Four electrons on a sphere

Four electrons move on a continuous sphere of radius R = 2 bohr. In units of R and ħ²/mR², and with angular momenta l, H = Σ½lᵢ² + ΣV over six pairs, with V = 2/r along the chord r. E is the lowest level of symmetry ⁵Fᵉ.

Bounds are rounded outwards (lower ones down, upper ones up). Gaps come from the printed numbers.

Shells l = 0, 1, 2, 3, … have energies 0, 1, 3, 6, … This symmetry first occurs in the configuration sp²d, and has 1, 1, 2, 3, 1, 6, 1, … multiplets at kinetic energies 5, 8, 9, 10, 12, 13, 14, … So r ≤ 2 gives E ≥ 5 + 6 × 1 = 11.

In Legendre polynomials 1/r = ΣPₖ and r = 4/3 − (4/5)P₁ − (4/21)P₂ − (4/45)P₃ − … By exchange symmetry and angular momentum J, that state and the first of some other symmetries have these numbers of pairs.
pair | J | ⟨1/r⟩ = ⟨P₀⟩ + ⟨P₁⟩ + … | ⟨r⟩ | ⁵Fᵉ | ⁵Dᵉ | ³Gᵉ | ¹Gᵉ
sp, antisymmetric | 1 | 1 − 1/3 = 2/3 | 8/5 | 2 | 2 | 3/2 | 3/2
sp, symmetric | 1 | 1 + 1/3 = 4/3 | 16/15 | 0 | 0 | 1/2 | 1/2
sd, antisymmetric | 2 | 1 + 0 − 1/5 = 4/5 | 48/35 | 1 | 1 | 1 | 0
sd, symmetric | 2 | 1 + 0 + 1/5 = 6/5 | 136/105 | 0 | 0 | 0 | 1
p², antisymmetric | 1 | 1 + 0 − 1/5 = 4/5 | 48/35 | 1 | 1 | 0 | 0
p², symmetric | 2 | 1 + 0 + 1/25 = 26/25 | 232/175 | 0 | 0 | 1 | 1
pd, antisymmetric | 1 | 1 − 1/15 + 1/5 − 9/35 = 92/105 | 48/35 | 0 | 9/10 | 0 | 0
pd, antisymmetric | 2 | 1 + 1/5 − 1/5 − 3/35 = 32/35 | 128/105 | 2/3 | 1/6 | 0 | 0
pd, antisymmetric | 3 | 1 − 2/5 + 2/35 − 3/245 = 158/245 | 1208/735 | 4/3 | 14/15 | 3/2 | 3/2
pd, symmetric | 3 | 1 + 2/5 + 2/35 + 3/245 = 72/49 | 736/735 | 0 | 0 | 1/2 | 1/2
For ⁵Fᵉ, first order is 5 + 2 × (1.3333 + 0.8000 + 0.8000 + 0.6095 + 0.8599), so E ≤ 13.806. Bazley's V ≥ Π(ΠV⁻¹Π)⁻¹Π, with Π projecting on this configuration, puts 1/⟨r⟩ for ⟨1/r⟩, giving 5 + 2 × (1.2500 + 0.7292 + 0.7292 + 0.5469 + 0.8113) ≈ 13.133, but the untouched levels start at 8, so only that much is proved.

Projecting V + c on all products under a kinetic cut leaves the others above cut − 6c. For example 1/(V + 3.8) ≈ 0.182 − 0.0425P₁ − 0.0268P₂ − 0.0185P₃ − … Against Rayleigh–Ritz there, relative to the Coulomb shift 8.64:
cut | multiplets | c | lower | upper | gap | time
9 | 2 | 0 | 9.000 | 13.791 | 55% | 9 ms
13 | 8 | 0 | 13.000 | 13.676 | 7.8% | 30 ms
17 | 23 | 0.5 | 13.593 | 13.651 | 0.67% | 80 ms
22 | 51 | 1.3 | 13.615 | 13.643 | 0.32% | 0.18 s
28 | 110 | 2.3 | 13.625 | 13.640 | 0.17% | 0.42 s
37 | 233 | 3.8 | 13.6305 | 13.6384 | 0.091% | 3.3 s
At the last cut c = 0 would give 13.6247. Altogether 13.6305 ≤ E ≤ 13.6384. In the trial state's main configurations, the projected (and trial) state has weight 0.974 (0.973) in sp²d, 0.007 (0.008) in spdf, 0.006 (0.007) in p³f, 0.006 (0.006) in sd³ and 0.003 (0.003) in p²d², and its pairs average P₁ ≈ −0.210 (−0.211), P₂ ≈ −0.088 (−0.089) and P₃ ≈ 0.001 (0.001).

The same method encloses those other symmetries' lowest levels.
symmetry | first in | first order | lowest level | against E
⁵Dᵉ | sp²d | 5 + 2 × (1.3333 + 0.8000 + 0.8000 + 0.7886 + 0.1524 + 0.6019) ≈ 13.952 | [13.775, 13.792] | 0.1366 to 0.1615 above
³Gᵉ | sp²d | 5 + 2 × (1.0000 + 0.6667 + 0.8000 + 1.0400 + 0.9673 + 0.7347) ≈ 15.417 | [14.39, 14.51] | 0.7516 to 0.8795 above
¹Gᵉ | sp²d | 5 + 2 × (1.0000 + 0.6667 + 1.2000 + 1.0400 + 0.9673 + 0.7347) ≈ 16.217 | [14.570, 14.670] | 0.9316 to 1.0395 above